Casimir bounds for a Heisenberg magnet in a field on an infinite decorated chain of four sites per cell

Site i has spin sᵢ and spin vector Sᵢ (ħ = 1). H is the sum of h over all shifts of the site numbers by multiples of 4. Enclose the ground-state energy per cell, e₀, for
  (a) h = S₁·S₃ + S₁·S₄ + S₁·S₅ + S₂·S₃ − 5(S₁ᶻ + S₂ᶻ + S₃ᶻ + S₄ᶻ), with spin 1 on sites 1, 2 and 3; 2 on site 4
  (b) h = 3S₁·S₃ + 5S₁·S₄ + 3S₁·S₅ + S₂·S₃ − 4(S₁ᶻ + S₂ᶻ + S₃ᶻ + S₄ᶻ), with all spins 1/2

(a) Giving each term its own lowest eigenvalue, e₀ ≥ −34. Larger blocks can do better, and the addition of angular momenta solves some of them. Translates of a term count as the same term.

If the spins of two groups of sites add up to p ≥ q, the scalar product of their spin vectors is at least −q(p + 1). Two groups of sites whose spins add up to p and q have, at total spin S, a scalar product of at least [S(S+1) − p(p+1) − q(q+1)]/2. When a block's field μ equals one of its allowed values of S, S(S+1)/2 − μS is least there. Allowing single bonds to take shares of the field, write h as the sum of the left sides in
  (1/2)(−S₂·S₃) ≥ −1/2
  2(−S₂ᶻ) ≥ −2
  2(−S₄ᶻ) ≥ −4
  S₅·S₁ ≥ −1·2 = −2
  S₁·S₃ − 2(S₁ + S₃)ᶻ ≥ (6 − 2·2)/2 − 4 = −3
  S₁·S₄ − 3(S₁ + S₄)ᶻ ≥ (12 − 2 − 6)/2 − 9 = −7
  (3/2)[S₂·S₃ − 2(S₂ + S₃)ᶻ] ≥ (3/2)[(6 − 2·2)/2 − 4] = −9/2
The shared terms add up: −1/2 + 3/2 = 1 for S₂·S₃; −2 − (3/2)·2 = −5 for S₂ᶻ; −2 − 1·3 = −5 for S₄ᶻ; −1·2 − 1·3 = −5 for S₁ᶻ; −1·2 − (3/2)·2 = −5 for S₃ᶻ. So e₀ ≥ −23.

Allowing stars (a site with some of its neighbours), write h as the sum of the left sides in
  3(−S₂ᶻ) ≥ −3
  2(−S₄ᶻ) ≥ −4
  S₅·S₁ − (S₁ + S₅)ᶻ ≥ (2 − 2·2)/2 − 1 = −2
  S₂·S₃ − 2(S₂ + S₃)ᶻ ≥ −3
  S₁·(S₃ + S₄) − 3(S₁ + S₃ + S₄)ᶻ ≥ (12 − 2 − 12)/2 − 9 = −10
Here −3 − 1·2 = −5 for S₂ᶻ; −2 − 1·3 = −5 for S₄ᶻ; −1·2 − 1·3 = −5 for S₁ᶻ, S₃ᶻ. So e₀ ≥ −22.

For an upper bound, take the state, repeated every eight sites, with
  S₅ + S₁₁ + S₁₂ (spin 4) and S₉ coupled to spin 4 up, with scalar product −1 and ⟨S₅ᶻ⟩ = ⟨S₁₁ᶻ⟩ = 19/20, ⟨S₉ᶻ⟩ = 1/5, ⟨S₁₂ᶻ⟩ = 19/10
  S₂ᶻ = S₆ᶻ = S₇ᶻ = 1, S₈ᶻ = 2
In a group of sites at its largest spin p, Sᵢ acts as sᵢ/p times the group's spin, and an inner bond gives sᵢsⱼ. The moments follow from a rule: if spins p and q are coupled to total spin S with Sᶻ = S, the first has the mean z component [S(S+1) + p(p+1) − q(q+1)]/(2S + 2). A bond between separate factors of the state gives ⟨Sᵢᶻ⟩⟨Sⱼᶻ⟩. Two cells give e₀ ≤ [−1/4 − 1/2 + (1/5)·(19/20) + 19/20 + 19/20 + (19/20)·2 − 1/4 + 1 − 5·9]/2 = −20.505.

Hence −22 ≤ e₀ ≤ −20.505, a gap of 7.3% of the trial energy's depth below the spectrum's mean (at 0).

(b) Term by term, e₀ ≥ −17.

Allowing single bonds to take shares of the field, write h as the sum of the left sides in
  3(−S₂ᶻ) ≥ −3/2
  3(−S₃ᶻ) ≥ −3/2
  3S₅·S₁ ≥ −3·(1/2)·(3/2) = −9/4
  3S₁·S₃ ≥ −9/4
  S₁·S₄ ≥ −(1/2)·(3/2) = −3/4
  4[S₁·S₄ − (S₁ + S₄)ᶻ] ≥ 4[(2 − 2·(3/4))/2 − 1] = −3
  S₂·S₃ − (S₂ + S₃)ᶻ ≥ (2 − 2·(3/4))/2 − 1 = −3/4
Here −3 − 1 = −4 for S₂ᶻ, S₃ᶻ; 1 + 4 = 5 for S₁·S₄. So e₀ ≥ −12.

Allowing stars, write h as the sum of the left sides in
  3(−S₂ᶻ) ≥ −3/2
  (1/2)S₁·S₄ ≥ −(1/2)·(1/2)·(3/2) = −3/8
  S₁·S₄ − (S₁ + S₄)ᶻ ≥ −3/4
  S₂·S₃ − (S₂ + S₃)ᶻ ≥ −3/4
  2[S₁·(S₃ + S₄) − (3/2)(S₁ + S₃ + S₄)ᶻ] ≥ 2[(15/4 − 3/4 − 2)/2 − 9/4] = −7/2
  (1/2)S₅·(S₁ + S₈ + S₉) ≥ −(1/2)·(1/2)·(5/2) = −5/8
  S₅·(S₁ + S₇ + S₈ + S₉) ≥ −(1/2)·3 = −3/2
Here −3 − 1 = −4 for S₂ᶻ; 1/2 + 1 + 2 + 1/2 + 1 = 5 for S₁·S₄; −1 − 2·(3/2) = −4 for S₁ᶻ, S₄ᶻ, S₃ᶻ; 2 + 1 = 3 for S₁·S₃; (1/2)·2 + 1·2 = 3 for S₁·S₅. So e₀ ≥ −9.

For an upper bound, take the state, repeated every four sites, with
  S₃ + S₄ (spin 1) and S₁ coupled to spin 1/2 up, with scalar product −1 and ⟨S₁ᶻ⟩ = −1/6, ⟨S₃ᶻ⟩ = ⟨S₄ᶻ⟩ = 1/3
  S₂ᶻ = 1/2
This gives ⟨h⟩ = 3·(−1/2) + 5·(−1/2) + 3·(−1/6)·(−1/6) + (1/2)·(1/3) − 4 = −31/4 = −7.75.

Hence −9 ≤ e₀ ≤ −7.75, a gap of 16% of the trial energy's depth below the spectrum's mean (at 0). A ring of 12 sites gives −8.084 (uncertified).